Closed-form bounds for a C₁₄H₁₂ non-Kekulé diradical with two hexagons in the Hubbard model

The molecule is C₁₄H₁₂, with the SMILES [CH2]C=Cc1cccc2cc([CH2])ccc12. Its 14 carbons, numbered in that order, have one π orbital each, and the 15 bonds are 1–2–…–11, 12–13–14, 4–14, 8–14 and 10–12. The Hamiltonian is H = −t Σ hᵢⱼ + U Σ nᵢ↑nᵢ↓, where hᵢⱼ = Σσ (c†ᵢσ cⱼσ + h.c.) hops along a bond. Here t = 1 and U = 1, so energies are in units of t.

We bracket E₀, the lowest energy of this finite lattice model with 14 π electrons, from the bond graph and its spectrum. Working figures are rounded, while bounds come from interval arithmetic.

Bounds are rounded outwards (lower ones down, upper ones up), and working figures to the nearest. Gaps and percentages come from the printed bounds.

The graph is bipartite, with the eight atoms 1, 3, 5, 7, 9, 11, 12 and 14 on one sublattice and six on the other, so by Lieb's theorem the ground state has spin 1. Its adjacency matrix A has two zero eigenvalues, and the others are ±x, where y = x² solves y⁶ − 15y⁵ + 85y⁴ − 233y³ + 325y² − 217y + 53 = 0. So x = 2.3893, 1.8723, 1.5485, 1.2614, 1.1110 and 0.7499. Dropping the repulsion gives E₀ ≥ −2Σx ≥ −17.865.

At half filling the repulsion equals 0.5Σ(nᵢ − 1)². Give each atom all of its repulsion and half of each hop. Its d neighbours act as one orbital with hopping √d/2, so that star's lowest energy is 0.25 − √(0.0625 + d). With two of degree 1, eight of degree 2 and four of degree 3, E₀ ≥ −2×0.7808 − 8×1.1862 − 4×1.5000 = −17.0512.

Langer and Mattis's bound splits H − 3.5 by spin, into two copies of Tσ + 0.25Σsᵢ(nᵢσ − ½), where Tσ is one spin's hopping and sᵢ = 2nᵢ,−σ − 1 = ±1 is conserved. With s the diagonal matrix of those signs, each is at least −½tr√(A² + 0.0625 − 0.25(As + sA)). Changing sign on one sublattice reverses only the last term, so by concavity it can be dropped:
E₀ ≥ 3.5 − tr√(A² + 0.0625) ≈ 3.5 − 2(2.4023 + 1.8889 + 1.5686 + 1.2859 + 1.1388 + 0.7905) − 2×0.25 = −15.1500, and the certified bound is E₀ ≥ −15.151.

Counting closed walks avoids the eigenvalues. From tr A² = 30, Jensen's inequality gives E₀ ≥ 3.5 − 14√(15/7 + 0.0625) ≥ −17.291. The graph has 15 bonds, 20 two-bond paths, 26 three-bond paths, four three-armed stars and two 6-cycles, so tr A⁴ = 2×15 + 4×20 = 110 and tr A⁶ = 2×15 + 12×20 + 6×26 + 12×4 + 12×2 = 498. The Gauss rule with these moments of y = x² has nodes at the roots of 80y² − 459y + 355, 0.9214 and 4.8161, with weights 9.6093 and 4.3907. It can only overestimate √(y + 0.0625), whose fourth derivative is negative, so E₀ ≥ −15.730, which recovers 73% of the 2.140 that Jensen lost.

For upper bounds, let the two spins fill the negative levels of −A with opposite staggered potentials ±Δ. At Δ = 0.1, with ω = √(x² + Δ²), each eigenvalue ±x contributes −x²/ω to the hopping energy and Δ/ω to the total staggered moment.

x | eigenvalues | ω | x²/ω | Δ/ω
2.3893 | 2 | 2.3914 | 2.3872 | 0.0418
1.8723 | 2 | 1.8750 | 1.8696 | 0.0533
1.5485 | 2 | 1.5517 | 1.5453 | 0.0644
1.2614 | 2 | 1.2654 | 1.2574 | 0.0790
1.1110 | 2 | 1.1155 | 1.1065 | 0.0896
0.7499 | 2 | 0.7565 | 0.7434 | 0.1322
0.0000 | 2 | 0.1000 | 0.0000 | 1.0000

The hopping energy is −17.8188, and the moment per atom is m = 0.20861. Each atom's double occupancy is (1 − mᵢ²)/4, and uneven moments only lower the total, so this spin-density wave's repulsion is at most 3.5(1 − m²) ≈ 3.3477, and E₀ ≤ −14.471. A self-consistent unrestricted determinant reaches −14.559, with |n↑ − n↓| = 0.65 (11), 0.42 (1), 0.38 (3), 0.28 (9), 0.20 (5), 0.19 (7), 0.14 (12), 0.12 (14), 0.09 (2), 0.07 (10), 0.06 (4, 13), 0.05 (6) and 0.04 (8) on the atoms in brackets.

A product of singlets puts the six-electron ground state on the hexagon {4, 5, 6, 7, 8, 14} (at most −6.6011) and the two-electron one on 2–3, 10–11 and 12–13 (0.5 − √4.25 = −1.5616 each), and leaves one electron on each of atoms 1 and 9. The other six bonds average to zero, so E₀ ≤ −11.285.

With the unrestricted determinant, −15.151 ≤ E₀ ≤ −14.559, a gap of 4.1% of that state's binding energy from separate atoms. Redoing the closed-form constructions at other U gives:

U | E₀ ≥ | ≤ spin-density wave | ≤ product of singlets | gap to the best of these
0.5 | −16.437 | −16.157 | −12.571 | 1.7%
2 | −12.966 | −11.261 | −9.117 | 15%
4 | −9.821 | −6.885 | −6.153 | 43%
8 | −6.347 | −3.664 | −3.464 | 73%
16 | −3.561 | −1.863 | −1.798 | 91%